A spin-6 Bose gas with collision energies 0, 6, 7, 1, 6, 0, 2: bounds for all particle numbers

N bosons of spin f = 6 share one spatial mode, so each has 13 states. With n_F the number of pairs of total spin F = 0, 2, 4, 6, 8, 10, 12,
H = 6 n₂ + 7 n₄ + n₆ + 6 n₈ + 2 n₁₂.
Bound the ground-state energy E_N for every N, and the energy per pair e = lim 2E_N/N².

Bounds are rounded outwards (lower ones down, upper ones up). Pair fractions are rounded to sum to 1.

The energy per pair is linear in the fractions x_F of pairs with each F, and any condensate bounds it from above. In one Zeeman state the x_F are squared Clebsch–Gordan coefficients, and the energies are about 2 for |6⟩, 1.043 for |5⟩, 2.850 for |4⟩, 2.062 for |3⟩, 3.094 for |2⟩, 3.240 for |1⟩ and 2.830 for |0⟩. The lowest has x = (0, 0, 0, 0, 0, 11/23, 12/23). Among all superpositions of two Zeeman states, the following have the two lowest interior minima. The state √p |5⟩ + √(1 − p) |0⟩ has at most (24/23) p² + 2.8300 (1 − p)² + (8229/7429) p(1 − p), which is at most 0.957 at p = 0.823. The state √p |6⟩ + √(1 − p) |3⟩ has at most 2 p² + 2.0620 (1 − p)² + (20/23) p(1 − p), which is at most 1.233 at p = 0.51. Varying all 13 amplitudes gives e ≤ 0.720, with x ≈ (0.0769, 0, 0, 0.3746, 0, 0.3760, 0.1725).

For k = 1, …, 12, the rank-k multipole's square, N + 2 Σ R_k(F) n_F with the 6j symbol R_k(F) = 13{6 6 F; 6 6 k}, isn't negative. So G_k = Σ R_k(F) x_F ≥ −1/(N − 1), which tends to 0. Minimizing over the x_F under such conditions bounds e from below. Start from e ≥ 0 at x₀ = 1, and each time impose the violated one that gains most. Only the closest runners-up are named, and bounds come from the unrounded minima.
1. G₃ = (−308 x₀ − 184 x₂ + 19 x₄ + 140 x₆ + 58 x₈ − 132 x₁₀ + 121 x₁₂)/308 is −1 there. Imposing G₃ ≥ 0 gives e ≥ 0.485, at x₆ = 33/68 and x₁₀ = 35/68. In its place, G₁ (which was −1.0) would give no gain, G₅ (which was −1.0) would give no gain and G₇ (which was −1.0) would give no gain.
2. G₂ = (770 x₀ + 609 x₂ + 280 x₄ − 105 x₆ − 370 x₈ − 275 x₁₀ + 484 x₁₂)/770 is −0.25 there. Imposing G₂ ≥ 0 gives e ≥ 0.593, at x₀ = 1/6, x₆ = 121/204 and x₁₀ = 49/204. In its place, G₄ (which was −0.15) would give 0.593, G₈ (which was −0.097) would give 0.593 and G₁ (which was −0.083) would give 0.553.
3. G₁ = (−42 x₀ − 39 x₂ − 32 x₄ − 21 x₆ − 6 x₈ + 13 x₁₀ + 36 x₁₂)/42 is −7/18 there. Imposing G₁ ≥ 0 gives e ≥ 0.719, at x₀ ≈ 0.077, x₆ ≈ 0.375, x₁₀ ≈ 0.376 and x₁₂ ≈ 0.172. In its place, G₅ (which was −0.19) would give 0.719.
All 12 now hold. As Σ x_F = 1,
6 x₂ + 7 x₄ + x₆ + 6 x₈ + 2 x₁₂ = 69499/96577 + (118140/96577) G₃ + (160105/193154) G₂ + (62823/193154) G₁ + (294212/52003) x₂ + (244619/39767) x₄ + (27930/5083) x₈,
so for every N, (69499/96577) N(N − 1) − (229604/96577) N ≤ 2E_N ≤ 0.720 N(N − 1).

Before rounding, the two sides agree within 10⁻⁵, so no condensate beats the best one found by more than that, while the mean over all pair states is 258/91. Unrounded, the best condensate has, for k ≤ 8, G₁ ≈ 0, G₂ ≈ 0, G₃ ≈ 0, G₄ ≈ 0, G₅ ≈ 0, G₆ ≈ 0.37, G₇ ≈ 0, G₈ ≈ 0.

At finite N, the bounds on E_N are:
N | ≥ (same certificate) | ≥ (linear program at this N) | ≤ (diagonalization) | ≤ (condensate)
4 | −0.5 | 0.6 | 3.2 | 4.4
5 | 1.2 | 2.2 | 6.4 | 7.2
6 | 3.6 | 4.5 | 9.6 | 10.8
8 | 10.6 | 10.7 | 18.7 | 20.2
9 | 15.2 | 15.2 | 24.5 | 26.0